Temple and Schur bounds for Ni₃Cr as a three-armed star

Site 1 is Cr³⁺ (s = 3/2); sites 2, 3, 4 are Ni²⁺ (s = 1). H = Σ J Sᵢ·Sⱼ over 3 bonds (model values, cm⁻¹):
J = 16 on 1–2, 1–4
J = 12 on 1–3
Bound E(S), the lowest energy of total spin S, and find the ground state's spin.

Bounds are rounded outwards (lower ones down, upper ones up), and the terms of Schur's sum are rounded up. Errors and differences come from the printed numbers.

With S(…) summing spins, H is H₀ = 16 S₁·S(2,3,4) plus V = −4 S₁·S₃. If S(2,4) and S(2,3,4) have spins a and b, H₀ has Kambe's levels ε = −8 b(b+1) + 8 S(S+1) − 30. Also −4 S₁·S₃ ≥ −4×(3/2)×1 = −6.

By Weyl, a sector's nth level is at least its nth ε − 6; ρ is this bound for n = 2. Its first Kambe state has ⟨H⟩ = η ≥ E, where each bond of V adds J × projection factors × the dot product of the groups it joins. V's squared elements w to other states follow from 6j symbols, and only nonzero ones are listed. Temple gives E ≥ η − Σw/(ρ − η) if η < ρ. The Schur complement gives E ≥ L if L < ρ and Σ w/(ε − 6 − L) ≤ η − L.

S = 3/2, 7 multiplets: (a, b) = (2, 3) at ε = −96, (1, 2) at −48, (2, 2) at −48, (0, 1) at −16, …
  η = −96 − 4×(1/3)×(−6) = −88, and ρ = −54.
  To (2, 2) at −48: w = 4²×7/10 = 11.2
  Temple: E ≥ −88 − 11.2/34 ≥ −88.330.
  Schur: L = −88.327 works, as 11.2/34.327 ≤ 0.3263 ≤ 0.327.

S = 1/2, 5 multiplets: (a, b) = (1, 2) at ε = −72, (2, 2) at −72, (0, 1) at −40, (1, 1) at −40, …
  η = −72 − 4×(1/2)×(−9/2) = −63. The lowest ε is degenerate, so Weyl's E ≥ −78 stands.

Diagonalization certifies −88.26758 ≤ E(3/2) ≤ −88.26757. Errors from that upper end, relative to η − E ≈ −88 + 88.26757 = 0.26757, with Schur and Ritz keeping the lowest Kambe states exactly:
  Weyl: ≥ −102 (5132%)
  Temple: ≥ −88.330 (23%)
  1 state: ≥ −88.327 (22%), ≤ −88 (100%)
  3 states: ≥ −88.26774 (0.064%), ≤ −88.2649 (1.0%)
  6 states: ≥ −88.26758 (<0.01%), ≤ −88.26757 (<0.01%)

For other spins Weyl gives E(5/2) ≥ −62 from (2, 3), E(7/2) ≥ −6 from (2, 3), E(9/2) ≥ 66 from (2, 3). So S = 3/2 is lowest, by between −78 + 88.26757 = 10.26757 and −63 + 88.26758 = 25.26758 cm⁻¹.